Building the Kantorovich potential of five electrons on 10 sites of a square lattice

A finite lattice model has five electrons, at most one per site. The sites are A (0,0), B (1,0), C (0,1), D (1,1), E (2,1), F (3,1), G (0,2), H (1,2), J (2,2), K (3,2):

  A B
  C D E F
  G H J K

The screened pair energy 100 exp(−r/5)/r is rounded to w = 82, 53, 34, 29, 20, 18, 17, 13 at squared distances r² = 1, 2, 4, 5, 8, 9, 10, 13. The mean occupations are ρ = A 0.85, B 0.9, C 0.5, D 0.35, E 0.25, F 0.2, G 0.3, H 0.4, J 0.55, K 0.7. A plan is a mixture of configurations (lists of occupied sites) with these means, and V is the least mean repulsion of any plan. No quantum state with these occupations has less.

The pair energies are
   B  C  D  E  F  G  H  J  K
A 82 82 53 29 17 34 29 20 13
B    53 82 53 29 29 34 29 20
C       82 34 18 82 53 29 17
D          82 34 53 82 53 29
E             82 29 53 82 53
F                17 29 53 82
G                   82 34 18
H                      82 34
J                         82

Given any potential u on the sites, call a configuration's repulsion minus its sum of u its net energy. If c is the lowest of the 252 net energies, averaging gives V ≥ c + Σ u_i ρ_i. Start from the Hartree potential Σ_{j≠i} w_ij ρ_j, rounded: u = A 186, B 196, C 232, D 285, E 247, F 185, G 189, H 223, J 208, K 141. The lowest is ADFGJ, with c = 368 − 186 − 285 − 185 − 189 − 208 = −685, so V ≥ −685 + 1008 = 323.

If every lowest configuration has at most k electrons in a set S, but ρ(S) > k, raising u on S by δ gains δ(ρ(S) − k), until a fuller configuration ties. Each step scans many sets for an S with a large gain. It lists the configurations that are lowest, then one that ties with them soonest and its present net energy.
1. S = ABJK has ρ = 3 but gets 2 from ADFGJ. ABGJK has 4 there, at 361 − 186 − 196 − 189 − 208 − 141 = −559, so δ = 126/2 = 63. Now u = (249, 259, 232, 285, 247, 185, 189, 223, 271, 204), c = −811, V ≥ 386.
2. S = CH has ρ = 0.9 but gets none from ABGJK, ADFGJ. ABCJK has 1 there, at 427 − 249 − 259 − 232 − 271 − 204 = −788, so δ = 23. Now u = (249, 259, 255, 285, 247, 185, 189, 246, 271, 204), c = −811, V ≥ 406.7.
3. S = ABCDGH has ρ = 3.3 but gets 3 from ABCJK, ABGJK, ADFGJ. ABCHK has 4 there, at 417 − 249 − 259 − 255 − 246 − 204 = −796, so δ = 15. Now u = (264, 274, 270, 300, 247, 185, 204, 261, 271, 204), c = −856, V ≥ 411.2.
4. S = ABDE has ρ = 2.35 but gets 2 from ABCHK, ABCJK, ABGJK, ADFGJ. ABDJK has 3 there, at 463 − 264 − 274 − 300 − 271 − 204 = −850, so δ = 6. Now u = (270, 280, 270, 306, 253, 185, 204, 261, 271, 204), c = −868, V ≥ 413.3.
5. S = BCDEG has ρ = 2.3 but gets 2 from ABCHK, ABCJK, ABDJK, ABEHK, ABGJK, ADFGJ. BCEHK has 3 there, at 404 − 280 − 270 − 253 − 261 − 204 = −864, so δ = 4. Now u = (270, 284, 274, 310, 257, 185, 208, 261, 271, 204), c = −876, V ≥ 414.5.
6. S = ABCDEFGK has ρ = 4.05 but gets 4 from ABCHK, ABCJK, ABDJK, ABEHK, ABGJK, ADFGJ, BCEHK. ABDGK has 5 there, at 413 − 270 − 284 − 310 − 208 − 204 = −863, so δ = 13. Now u = (283, 297, 287, 323, 270, 198, 221, 261, 271, 217), c = −928, V ≥ 415.15.
7. S = BF has ρ = 1.1 but gets 1 from ABCHK, ABCJK, ABDGK, ABDJK, ABEGK, ABEHK, ABGJK, ADFGJ, BCEHK. ABFGJ has 2 there, at 344 − 283 − 297 − 198 − 221 − 271 = −926, so δ = 2. Now u = (283, 299, 287, 323, 270, 200, 221, 261, 271, 217), c = −930, V ≥ 415.35.
8. S = ABCDEGHJ has ρ = 4.1 but gets 4 from ABCHK, ABCJK, ABDGK, ABDJK, ABEGK, ABEHK, ABFGJ, ABGJK, ADFGJ, BCEHK. ABDGJ has 5 there, at 469 − 283 − 299 − 323 − 221 − 271 = −928, so δ = 2. Now u = (285, 301, 289, 325, 272, 200, 223, 263, 273, 217), c = −938, V ≥ 415.55.
9. S = ABCDEF has ρ = 3.05 but gets at most 3 from ABCHK, ABCJK, ABDGJ, ABDGK, ABDJK, ABEGK, ABEHK, ABFGJ, ABGJK, ADFGJ, BCEHK. ABCFJ has 4 there, at 412 − 285 − 301 − 289 − 200 − 273 = −936, so δ = 2. Now u = (287, 303, 291, 327, 274, 202, 223, 263, 273, 217), c = −944, V ≥ 415.65.

The lowest configurations can now be mixed into ρ, and such a plan attains the bound:
probability | configuration | repulsion | sum of u
0.15 | ABCHK | 82 + 82 + 29 + 13 + 53 + 34 + 20 + 53 + 17 + 34 = 417 | 1361
0.15 | ABCJK | 82 + 82 + 20 + 13 + 53 + 29 + 20 + 29 + 17 + 82 = 427 | 1371
0.15 | BCEHK | 53 + 53 + 34 + 20 + 34 + 53 + 17 + 53 + 53 + 34 = 404 | 1348
0.1 | ABDGJ | 82 + 53 + 34 + 20 + 82 + 29 + 29 + 53 + 53 + 34 = 469 | 1413
0.1 | ABDJK | 82 + 53 + 20 + 13 + 82 + 29 + 20 + 53 + 29 + 82 = 463 | 1407
0.1 | ABEHK | 82 + 29 + 29 + 13 + 53 + 34 + 20 + 53 + 53 + 34 = 400 | 1344
0.1 | ADFGJ | 53 + 17 + 34 + 20 + 34 + 53 + 53 + 17 + 53 + 34 = 368 | 1312
0.05 | ABCFJ | 82 + 82 + 17 + 20 + 53 + 29 + 29 + 18 + 29 + 53 = 412 | 1356
0.05 | ABDGK | 82 + 53 + 34 + 13 + 82 + 29 + 20 + 53 + 29 + 18 = 413 | 1357
0.05 | ABFGJ | 82 + 17 + 34 + 20 + 29 + 29 + 29 + 17 + 53 + 34 = 344 | 1288
Hence V = 0.15·417 + 0.15·427 + 0.15·404 + 0.1·469 + 0.1·463 + 0.1·400 + 0.1·368 + 0.05·412 + 0.05·413 + 0.05·344 = 415.65, which is 88.48 below the mean field, Σ_{i<j} w_ij ρ_i ρ_j ≈ 504.13. Relative to that 88.48, the gap was 105% initially, 10% after step 2, 1.3% after step 5, 0.34% after step 7 and 0.11% after step 8.

An error in the potential leaves the bound valid, at this price:
change | a lowest configuration | change in c | change in Σ u_i ρ_i | loss
u_B + 5 | ABCFJ | −5 | 4.5 | 0.5
u_B − 5 | ADFGJ | 0 | −4.5 | 4.5
u_K + 5 | ABCHK | −5 | 3.5 | 1.5
u_K − 5 | ABCFJ | 0 | −3.5 | 3.5
u_C + 5 | ABCFJ | −5 | 2.5 | 2.5
u_C − 5 | ABDGJ | 0 | −2.5 | 2.5
u_D + 5 | ABDGJ | −5 | 1.75 | 3.25
u_D − 5 | ABCFJ | 0 | −1.75 | 1.75